Temple's bound for He₄H₂⁹⁺ as an uneven chain

Nuclei 1–6, of charges 2, 2, 1, 1, 2, 2, are fixed on the z axis at 0, 0.9, 1.5, 2.4, 3 and 3.9. An electron in ℝ³, at distances r₁, …, r₆ from them, has H = −½Δ − 2/r₁ − 2/r₂ − 1/r₃ − 1/r₄ − 2/r₅ − 2/r₆ in atomic units. We enclose its ground energy E from a trial function's mean ⟨H⟩ and variance σ².

Bounds are rounded outwards (lower ones down, upper ones up), and gaps come from the printed numbers. Each basis's ⟨H⟩ and Eckart's numerator are rounded up, and ρ and Eckart's denominator down.

The point group D∞h makes the sites within {1,6}, {2,5} and {3,4} equivalent. The distances, which the sums use unrounded, are
site | to 1 | to 2 | to 3 | to 4 | to 5 | to 6 | others' charge/distance, summed | ⟨H⟩ in its 1s orbital
1 | 0 | 0.9 | 1.5 | 2.4 | 3 | 3.9 | 4.49 | −6.31
2 | 0.9 | 0 | 0.6 | 1.5 | 2.1 | 3 | 6.17 | −7.66
3 | 1.5 | 0.6 | 0 | 0.9 | 1.5 | 2.4 | 7.94 | −6.13

The ground state has no node, so the group leaves it unchanged, and all trial functions below are invariant too. If ρ is at most the next level of that symmetry, then ⟨(H−E)(H−ρ)⟩ ≥ 0, so E ≥ ⟨H⟩ − σ²/(ρ − ⟨H⟩) once ⟨H⟩ < ρ. Birman–Schwinger with N Sturmian shells on each of the 6 sites and a bounded tail certifies these floors under the first three such levels:
N | lowest | second | third | time
2 | −11.8 | −10.8 | −8.72 | 20 ms
4 | −8.95 | −7.32 | −5.74 | 10 ms
6 | −8.38 | −6.58 | −4.88 | 20 ms
8 | −8.25 | −6.36 | −4.54 | 20 ms
12 | −8.20 | −6.27 | −4.36 | 80 ms
20 | −8.180 | −6.242 | −4.309 | 0.6 s
So take ρ = −6.25.

As a first trial function u, add up
3e^(−2.5rᵢ²) + 2e^(−15rᵢ²) for i = 1,6;
e^(−0.5rᵢ²) + 10e^(−2.5rᵢ²) + 7e^(−15rᵢ²) for i = 2,5;
5e^(−2.5rᵢ²) + 2e^(−15rᵢ²) for i = 3,4.
With T = −½Δ and V = T − H, normalized u has ⟨T⟩ = 2.74, ⟨V⟩ = 10.86, ‖Tu‖² = 23.08, 2⟨Tu,Vu⟩ = 89.64 and ⟨V²⟩ = 137.95. So ⟨H⟩ is in [−8.13, −8.12] and σ² = ‖Hu‖² − ⟨H⟩² ≈ 23.08 − 89.64 + 137.95 − 66.01, from unrounded integrals, is at most 5.39, which gives E ≥ −8.13 − 5.39/1.87 ≥ −11.1.

Now give each site Gaussians with exponents 0.12×2.5ʲ, j = 0–31 for s, 1–10 for p, 1–6 for d and 2–4 for f, and keep their combinations of that symmetry; the interval integrals take 8.2 s. Temple uses the Ritz vector, and Lehmann's bound is Temple's maximized over the basis, which grows in j or in angular momentum, whichever gives the smaller σ². The split is the percentage of σ² within 0.05 of a site, from 0.05 to 0.5, and beyond 0.5 (uncertified).
basis | size | ⟨H⟩ | σ² ≤ | split | Temple | Lehmann | its gap/(−E)
s, j≤3 | 12 | −7.958 | 6.57 | 36/53/11 | −11.81 | −10.72 | 34%
s, j≤6 | 21 | −8.162 | 3.72 | 84/15/1 | −10.11 | −9.43 | 16%
s, j≤10 | 33 | −8.167 | 0.807 | 85/12/3 | −8.59 | −8.50 | 4.1%
s, j≤15 | 48 | −8.1679 | 0.186 | 39/49/12 | −8.265 | −8.250 | 1.0%
sp, j≤15 | 78 | −8.1741 | 0.0912 | 80/16/4 | −8.222 | −8.214 | 0.49%
sp, j≤20 | 93 | −8.1741 | 0.0258 | 31/56/13 | −8.188 | −8.186 | 0.15%
spd, j≤20 | 111 | −8.17451 | 0.00762 | 96/3/1 | −8.1785 | −8.1783 | 0.046%
spd, j≤25 | 126 | −8.174518 | 0.00104 | 75/19/6 | −8.17506 | −8.17502 | 0.0061%
spd, j≤31 | 144 | −8.174518 | 0.000339 | 22/59/19 | −8.17470 | −8.17466 | 0.0017%
spdf, j≤31 | 153 | −8.174520 | 0.000215 | 27/51/22 | −8.17464 | −8.17463 | 0.0013%
In the last row Temple's bound is 0.000215/1.92 ≈ 0.00011 under ⟨H⟩, and beats the Sturmian floor −8.180.

Raising the top exponent from 1.1×10⁷ to 1.1×10⁹ divides σ² by 7.3 and lifts Temple's bound by 0.0034, while the unrounded ⟨H⟩ moves by less than 10⁻⁹. A missing cusp costs variance in proportion to (charge × ψ)² at the site. The best ψ has |ψ| = 0.42 at {1,6}, |ψ| = 1.2 at {2,5} and |ψ| = 0.71 at {3,4}, which, counting every site, predicts shares of 10%, 83% and 7%; within 0.05 of the sites, the row spd, j≤20 has 10%, 82% and 8%. In the row s, j≤6, Lehmann's vector cuts Temple's error, measured from −8.174520, 1.5-fold although only 80% of it is the wanted state; 17% is the last row's second Ritz state, at −6.23.

Leaving out some of the 153 functions moves the two unrounded bounds as follows:
left out | ⟨H⟩ rises by | Lehmann falls by
j>10 | 2.3×10⁻⁵ | 0.28
exponents up to 0.3 | 8.1×10⁻⁶ | 4.3×10⁻⁵
p | 0.00037 | 0.0097
d | 8.0×10⁻⁵ | 0.0024
f | 1.4×10⁻⁶ | 3.5×10⁻⁵
those on {1,6} | 0.014 | 0.0062
those on {2,5} | 0.063 | 0.73
those on {3,4} | 0.0079 | 0.026

The second level's floor from N = 2, −10.8, is under E itself and can't serve as ρ. With ρ = −7.32 from N = 4, Temple's last gap would be 0.00025 in place of 0.00011. Ignoring symmetry, ρ couldn't exceed the first excited level, about −7.828 (uncertified), which would widen the gap at least 5.5-fold. Lehmann's method with two levels under ρ = −4.31 gives E ≥ −8.17458. Its floor for the second level of this symmetry, with the second Ritz value, puts that level in [−6.23500, −6.23488], which is [1.93952, 1.93970] above E. By Eckart's inequality, at most (⟨H⟩ − E)/(ρ − E) ≤ 6.0×10⁻⁵/1.92 ≤ 3.2×10⁻⁵ of the last Ritz vector's squared norm lies outside the true state. Altogether −8.17458 ≤ E ≤ −8.17452.